Bosons with frustrated hopping on the stacked kagome lattice at filling 1/4

Each site of the infinite stacked kagome lattice (kagome layers directly above one another) holds any number of bosons, n = b†b. A site has 4 in-plane bonds and 2 interlayer bonds.
H = Σ_in-plane K_ij + ½ Σ_interlayer K_ij + Σ u_i, with K_ij = b_i†b_j + h.c. and u = 5n(n − 1).
Bound e, the lowest energy per site at mean density ⟨n⟩ = 1/4.

Bounds and percentage ranges are rounded outwards (lower ends down, upper ends up). Gaps and other percentages come from the printed numbers.

Anderson's bound writes H as a sum of overlapping cluster Hamiltonians h, each at least its lowest level. A chemical potential handles the density: replacing u by v = u + 5n shifts e by 1.25. Each h conserves N = Σ n, so small N can be diagonalized (levels at or near the minimum are rounded down, to certified floors). For the tail of large N, h is bounded by a sum of one-site floors, since ±K_ij ≤ n_i + n_j.
An in-plane bond has h = K₁₂ + 0.2(v₁ + v₂). On |0, 2⟩, |1, 1⟩, |2, 0⟩ it is [4, √2, 0; √2, 2, √2; 0, √2, 4]. For N = 0…2 the lowest levels are 0, −0.0001, 0.764. For whole n the floor is n² − n ≥ 0 on each end, so h ≥ 0 for all N.
An interlayer bond has 1/2 times the h of an in-plane bond.
So e ≥ −1.25 + 2 × (−0.0001) − 0.0001 ≥ −1.251.

For the star of bonds around a site, let h be 0.5u + 2.13n at the centre, plus the mean of 0.35u + 1.66n + 2K over its 4 in-plane neighbours, plus the mean of 0.15u + 0.39n + 0.5K over its 2 interlayer neighbours. For N = 0…4 the lowest levels are 0, −0.1228, −0.1228, −0.032, 0.146, and none is below 0.421 from there to N = 7. For whole n the floor is 2.5n² − 2.87n ≥ 0.7n − 1.07 on the centre, 0.4375n² − 0.5225n ≥ 0.7n − 0.785 on each of 4 tips and 0.375n² − 0.43n ≥ 0.7n − 0.76 on each of 2 tips, so h ≥ 0.7N − 5.73, which is at least −0.13 from N = 8 on. The stars add up to H with u replaced by u + 4.18n, so e ≥ −1.045 − 0.13 ≥ −1.175.

Trial states bound e from above. The best Gutzwiller product of one-site states that was found has probabilities P(0), P(1), … ≈ 0.755, 0.241, 0.004, <0.001, … with |⟨b⟩| = 0.47; its phases are optimized over a 6-site cell. From its unrounded amplitudes, on-site energy 0.04615 and hopping −0.67306 give e ≤ −0.626. Products of clusters of 2 sites, holding 1/4 of the in-plane bonds, give −0.628. Those of 3 sites, holding 1/2 of the in-plane bonds, give −0.631.

In the table, a cluster's bonds first have equal weights within a class, each with its share of its ends. Then each u, n and bond gets its own weight. The chemical potential is optimized for every entry. Sectors up to the listed N (lower for a row's smaller clusters) are certified one by one. A star's rim is the bonds among its tips. An asterisk means that the tail's floor is reached, so a higher N could do better. Gaps from the reweighted bounds to −0.631 are relative to T = 0.674, the size of the hopping energy in the cluster product.
clusters | sites | N ≤ | states in the largest sector | e ≥ (equal) | e ≥ (reweighted) | gap | seconds
bonds | 2, 2 | 24 | 25 | −1.251 | −1.251 | 92% | 0.3
pairs of adjacent bonds of one class | 3, 3 | 4 | 15 | −1.251 | −1.251 | 92% | 0.1
triangles + interlayer bonds | 3, 2 | 4 | 15 | −0.876 | −0.751 | 18% | 0.06
4-rings | 4 | 5 | 56 | −1.251 | −1.251 | 92% | 0.04
stars | 7 | 7 | 1716 | −1.195* | −1.168* | 80% | 3
stars with their rims | 7 | 7 | 1716 | −1.131* | −0.938* | 46% | 3

Once averaged over the lattice's symmetries, a state has the same ⟨n⟩, ⟨u⟩ and ⟨K⟩ throughout each class, and reweighting exploits that. The optimum of the equally weighted triangles + interlayer bonds has these uncertified averages:
part | averages | its best share of the class's u or K
α: 3 sites of degree 2 | ⟨n⟩ = 0.18, ⟨u⟩ = 0.000 | 0.80
3 in-plane bonds α–α | ⟨K⟩ = −0.18 | 1.00
β: 2 sites of degree 1 | ⟨n⟩ = 0.50, ⟨u⟩ = 0.000 | 0.20
1 interlayer bond β–β | ⟨K⟩ = −1.00 | 1.00
After reweighting, ⟨u⟩ = 0.000 on sites, ⟨K⟩ = −0.25 on in-plane bonds and ⟨K⟩ = −0.50 on interlayer bonds. Leaving the weights of n or of u unoptimized gives −0.876 or −0.751. With all weights free, also making equivalent sites agree on every P(n) up to n = 4 adds nothing visible. Thus −0.751 ≤ e ≤ −0.631, and the Gutzwiller bound is too high by 0.74% to 19% of T.

With the hopping scaled by s, using reweighted triangles + interlayer bonds:
s | e ≥ | Gutzwiller e ≤ | its largest |⟨b⟩|
1/4 | −0.188 | −0.145 | 0.45
1/2 | −0.376 | −0.299 | 0.46
3/4 | −0.563 | −0.460 | 0.47
5/4 | −0.938 | −0.796 | 0.48
3/2 | −1.126 | −0.969 | 0.48
2 | −1.501 | −1.322 | 0.49
As e is concave in s, the true hopping energy at s = 1 is at least (−1.501 + 0.631)/1 = −0.87 and at most (−0.631 + 0.188)/0.75 < −0.590.